The order of the levels of the Debye-screened Cornell potential for bottomonium

In the continuum in three dimensions, H = −0.2∇² + V(r), in GeV and GeV⁻¹, for two quarks of mass 5, with V(r) = −0.5e^(−0.2r)/r + (1 − e^(−0.2r)). A level's label starts with its number of radial nodes plus one. In what order do the lowest levels come, and how short a proof does each step have?

Bounds are rounded outwards (lower ones down, upper ones up), and each staircase's heights away from the curve that it bounds, sometimes with an extra margin. Gaps between levels come from the printed numbers.

At a fixed energy ε, w = √r times the radial function obeys w″ = Qw in the variable ln r, with Q = (ℓ + ½)² + 5r²(V − ε). By Sturm's theorem its zeros count the sector's levels below ε, and raising Q can only remove zeros. So a staircase above Q can prove that one level is below ε, and a staircase below Q that the next is above. The table lists consecutive levels from a validated integration, with the running number of states, not counting spin. It then gives the gap to the next level, between the middles of their intervals and relative to the lower one's binding energy below V(∞) = 1, a separating ε, and the fewest steps found for the two staircases, with at most 60 each and round radii.

level | E between | states | gap | ε | steps
1s | −0.036 and −0.035 | 1 | 42% | 0.3 | 5 + 3
1p | 0.3943 and 0.3944 | 4 | 10% | 0.41 | 29 + 17
2s | 0.4571 and 0.4572 | 5 | 24% | 0.55 | 11 + 5
1d | 0.5849 and 0.5850 | 10 | 13% | 0.61 | 13 + 16
2p | 0.6394 and 0.6395 | 13 | 12% | 0.66 | 29 + 47
3s | 0.6819 and 0.6820 | 14 | 9.7% | 0.704 | 47 + 18
1f | 0.7128 and 0.7129 | 21 | 14% | 0.73 | 14 + 15
2d | 0.7534 and 0.7535 | 26 | 15% | 0.77 | 25 + 27
3p | 0.7903 and 0.7904 | 29 | – | – | –

Two of these pairs of staircases are written out below. On a step of height ±k², let a be k times its length in ln r. Then y = w′/w becomes k(y + k tanh a)/(k + y tanh a) for +k², and k(y − k tan a)/(k + y tan a) for −k². A finite first step starts w at y = k, and the last step adds a zero if it's entered with y < −k. A wall is an infinitely high step, which starts w at zero or ends the count. Each row gives the radius where a step ends, its height (proved in interval arithmetic), a, the new y and the zeros so far. The proof itself uses unrounded a and y.

For 1d < 0.61, Q = 6.25 + 1.95r² + (−2.5r − 5r²)e^(−0.2r), and a staircase above Q must give at least one zero:
r | height | a | y | zeros
1 | 6.26 | – | 2.502 | 0
1.4 | 2.06 | 0.4829 | 1.765 | 0
1.7 | 0.03 | 0.03363 | 1.319 | 0
2 | −1.42 | 0.1937 | 0.8919 | 0
2.3 | −2.7 | 0.2297 | 0.4505 | 0
2.65 | −3.76 | 0.2747 | −0.08998 | 0
3.5 | −4.62 | 0.5980 | −1.600 | 0
3.9 | −3.42 | 0.2001 | −2.395 | 0
4.4 | −0.71 | 0.1016 | −3.494 | 0
4.9 | 3.42 | 0.1990 | −4.978 | 0
5.7 | 13.1 | 0.5474 | −10.10 | 0
7.9 | 59.61 | 2.520 | 8.508 | 1
∞ | wall | – | – | 1

For 2p > 0.61, Q = 2.25 + 1.95r² + (−2.5r − 5r²)e^(−0.2r), and a staircase below Q must give at most one zero:
r | height | a | y | zeros
0.37 | 1.02 | – | 1.010 | 0
0.55 | 0.25 | 0.1982 | 0.7940 | 0
0.7 | −0.45 | 0.1618 | 0.5737 | 0
0.84 | −1.14 | 0.1947 | 0.3284 | 0
0.99 | −1.89 | 0.2259 | 0.01182 | 0
1.15 | −2.71 | 0.2466 | −0.4019 | 0
1.35 | −3.73 | 0.3097 | −1.093 | 0
1.55 | −4.72 | 0.3001 | −2.090 | 0
1.85 | −6.1 | 0.4370 | −5.365 | 0
3.9 | −9.03 | 2.241 | −0.4841 | 1
4.3 | −7.43 | 0.2661 | −1.290 | 1
4.7 | −5.37 | 0.2061 | −2.008 | 1
5.1 | −2.41 | 0.1268 | −2.641 | 1
5.7 | 1.47 | 0.1349 | −3.501 | 1
6.6 | 9.09 | 0.4420 | −4.343 | 1
∞ | 24.6 | – | k ≈ 4.960 | 1

For 1f < 0.73, Q = 12.25 + 1.35r² + (−2.5r − 5r²)e^(−0.2r), and a staircase above Q must give at least one zero:
r | height | a | y | zeros
1.4 | 12.26 | – | 3.501 | 0
1.85 | 4.85 | 0.6138 | 2.517 | 0
2.2 | 1.86 | 0.2363 | 1.984 | 0
2.5 | −0.34 | 0.07454 | 1.547 | 0
2.8 | −2.05 | 0.1623 | 1.116 | 0
3.1 | −3.55 | 0.1918 | 0.6725 | 0
3.5 | −4.79 | 0.2656 | 0.07112 | 0
4.6 | −5.93 | 0.6655 | −1.799 | 0
5.1 | −4.12 | 0.2094 | −2.748 | 0
5.6 | −1.14 | 0.09986 | −3.848 | 0
6.2 | 4.04 | 0.2046 | −5.609 | 0
7.1 | 15.09 | 0.5265 | −12.32 | 0
9.5 | 63.05 | 2.312 | 8.695 | 1
∞ | wall | – | – | 1

For 2d > 0.73, Q = 6.25 + 1.35r² + (−2.5r − 5r²)e^(−0.2r), and a staircase below Q must give at most one zero:
r | height | a | y | zeros
0.83 | 2.5 | – | 1.581 | 0
1.1 | 0.8 | 0.2519 | 1.255 | 0
1.3 | −0.5 | 0.1181 | 0.9671 | 0
1.55 | −2.2 | 0.2609 | 0.4864 | 0
1.75 | −3.5 | 0.2270 | 0.05113 | 0
1.95 | −4.8 | 0.2371 | −0.4756 | 0
2.25 | −6.7 | 0.3704 | −1.595 | 0
2.6 | −8.6 | 0.4240 | −3.867 | 0
5 | −12.6 | 2.321 | −0.02775 | 1
5.6 | −10.6 | 0.3690 | −1.291 | 1
6.2 | −7.2 | 0.2731 | −2.361 | 1
6.8 | −2 | 0.1306 | −3.262 | 1
7.6 | 4.9 | 0.2462 | −4.233 | 1
9.4 | 16.9 | 0.8738 | −4.865 | 1
∞ | 54.5 | – | k ≈ 7.382 | 1